Bounds on the spread of a 2b₂ hole in H₂BPH₂

H₂BPH₂ has the twofold axis z pointing from B to P, and its two ends twisted by τ from the planar (yz) form. It has B–H = 1.20 Å, B–P = 1.79 Å, P–H′ = 1.40 Å, ∠HBP = 118°, ∠H′PB = 126° and τ = 0°. Ĥ is the Coulomb Hamiltonian of 8 electrons (16 more are frozen) in 9 orbitals: 2b₂² 3b₂² 7a₁² 2b₁² of Hartree–Fock (RHF) in cc-pVDZ, and the lowest 5 of the 6 virtual combinations closest to the STO-3G space. Its rounded integrals define a finite-basis problem, not the continuum one. Energies are in eV, with totals counted from E(RHF) = −367.713 Eh. The Fock levels are 2b₂ −15.51 (48% on H′), 3b₂ −13.35 (46% on H), 7a₁ −13.34 (36% on B), 2b₁ −9.00 (82% on P), 3b₁ 6.42 (82% on B), 8a₁ 9.26 (43% on H′), 4b₂ 11.57 (50% on P), 9a₁ 16.68 (43% on B) and 10a₁ 17.59 (49% on B). Percentages are uncertified weights of orbitals on sets of like atoms and, below, of vectors in excitations i → a of the RHF determinant (only the largest are listed).

ψ is the lowest of 1408 ¹A₁ states (in C₂v). An electron is suddenly removed from 2b₂. Bound the probability F(t) that the ion is left less than t above ψ, from k Lanczos steps on the normalized hole state. Their diagonal and off-diagonal elements a_k and b_k are fixed by its first 2k energy moments (ψ comes from an untimed, verified diagonalization). Bounds are rounded outwards. Widths are taken from the printed bounds; other table entries, intermediate steps and diagnostics use unrounded values.

The 2b₂ spin orbital has occupation 0.9932, and its hole spreads over 1528 ²B₂ states with mean a₁ = 15.874, against Koopmans' 15.51. The variance, b₁² = 3.248², is 20% 3b₂ 2b₁ → 3b₁, 16% 2b₂ 2b₁ → 3b₁ and 14% 2b₂ 7a₁ → 9a₁. By Cantelli, F(12) ≤ 3.248²/(3.248² + 3.874²) ≈ 0.413 and F(24) ≥ 8.126²/(3.248² + 8.126²) ≈ 0.862.

With a₂ = 31.291 and b₂ = 8.059, the orthonormal polynomials at t = 18 are p₁ = 2.126/3.248 = 0.6546 and p₂ = (−13.291×0.6546 − 3.248)/8.059 = −1.4826. So a line at 18 can hold at most 1/(1 + 0.6546² + 1.4826²) ≈ 0.276. It does so when the Lanczos matrix is extended to 3×3 with the diagonal element 18 − 8.059×0.6546/(−1.4826) ≈ 21.6, which gives the rounded weights 0.7051 at 14.5, 0.2757 at 18 and 0.0192 at 36.2. By the Chebyshev–Markov–Stieltjes inequalities, its weight below t, without and with that line, encloses the true one: F(18) is in [0.705, 0.981]. No gap is needed.

The chain goes on with (a, b) = (37.4, 14.5), (46.9, 20.1), …, and 32 steps take 73 ms. The table bounds F(t), and its last row the most that any cell of a fine partition of the energy axis can hold:
t | k = 1 | k = 2 | k = 4 | k = 8 | k = 16 | k = 32
12 | [0, 0.413] | [0, 0.119] | [0, 0.024] | [0, 0.013] | [0, 0.003] | [0, 0.001]
14 | [0, 0.751] | [0, 0.494] | [0, 0.237] | [0, 0.198] | [0.016, 0.023] | [0.016, 0.017]
15 | [0, 0.933] | [0, 0.916] | [0, 0.913] | [0.003, 0.889] | [0.016, 0.427] | [0.016, 0.017]
16 | [0.001, 1] | [0.163, 0.978] | [0.494, 0.954] | [0.566, 0.947] | [0.903, 0.922] | [0.916, 0.917]
17 | [0.107, 1] | [0.515, 0.980] | [0.753, 0.958] | [0.804, 0.950] | [0.914, 0.924] | [0.916, 0.917]
18 | [0.299, 1] | [0.705, 0.981] | [0.833, 0.963] | [0.872, 0.953] | [0.916, 0.928] | [0.922, 0.923]
20 | [0.617, 1] | [0.848, 0.984] | [0.888, 0.972] | [0.913, 0.960] | [0.919, 0.954] | [0.922, 0.950]
24 | [0.862, 1] | [0.921, 0.991] | [0.925, 0.988] | [0.935, 0.982] | [0.949, 0.969] | [0.953, 0.962]
any one line | ≤ 1 | ≤ 0.98 | ≤ 0.94 | ≤ 0.92 | ≤ 0.91 | ≤ 0.90

Diagonalization (uncertified) finds the main lines 0.017 at 12.30 (85% 3b₂ hole), 0.90 at 15.10 (90% 2b₂ hole), 0.028 at 20.01 (77% 3b₂ 2b₁ → 3b₁) and 0.016 at 27.36 (38% 2b₂ 7a₁ → 8a₁). By k = 32, at least 10% of the 2b₂ hole is provably outside its strongest line.

For each hole, the same bounds on F at a window's two ends bound the weight in it:
hole | occupation | a₁ | b₁ | k | heaviest Ritz line | window | weight in it
2b₂ | 0.993 | 15.87 | 3.25 | 32 | 0.900 at 15.10 | 13 to 17 | [0.899, 0.901]
3b₂ | 0.996 | 13.32 | 3.82 | 32 | 0.902 at 12.30 | 10 to 14 | [0.901, 0.903]
7a₁ | 0.991 | 13.55 | 2.66 | 32 | 0.977 at 13.17 | 11 to 15 | [0.977, 0.978]
2b₁ | 0.988 | 9.33 | 2.75 | 32 | 0.973 at 8.92 | 7 to 11 | [0.973, 0.974]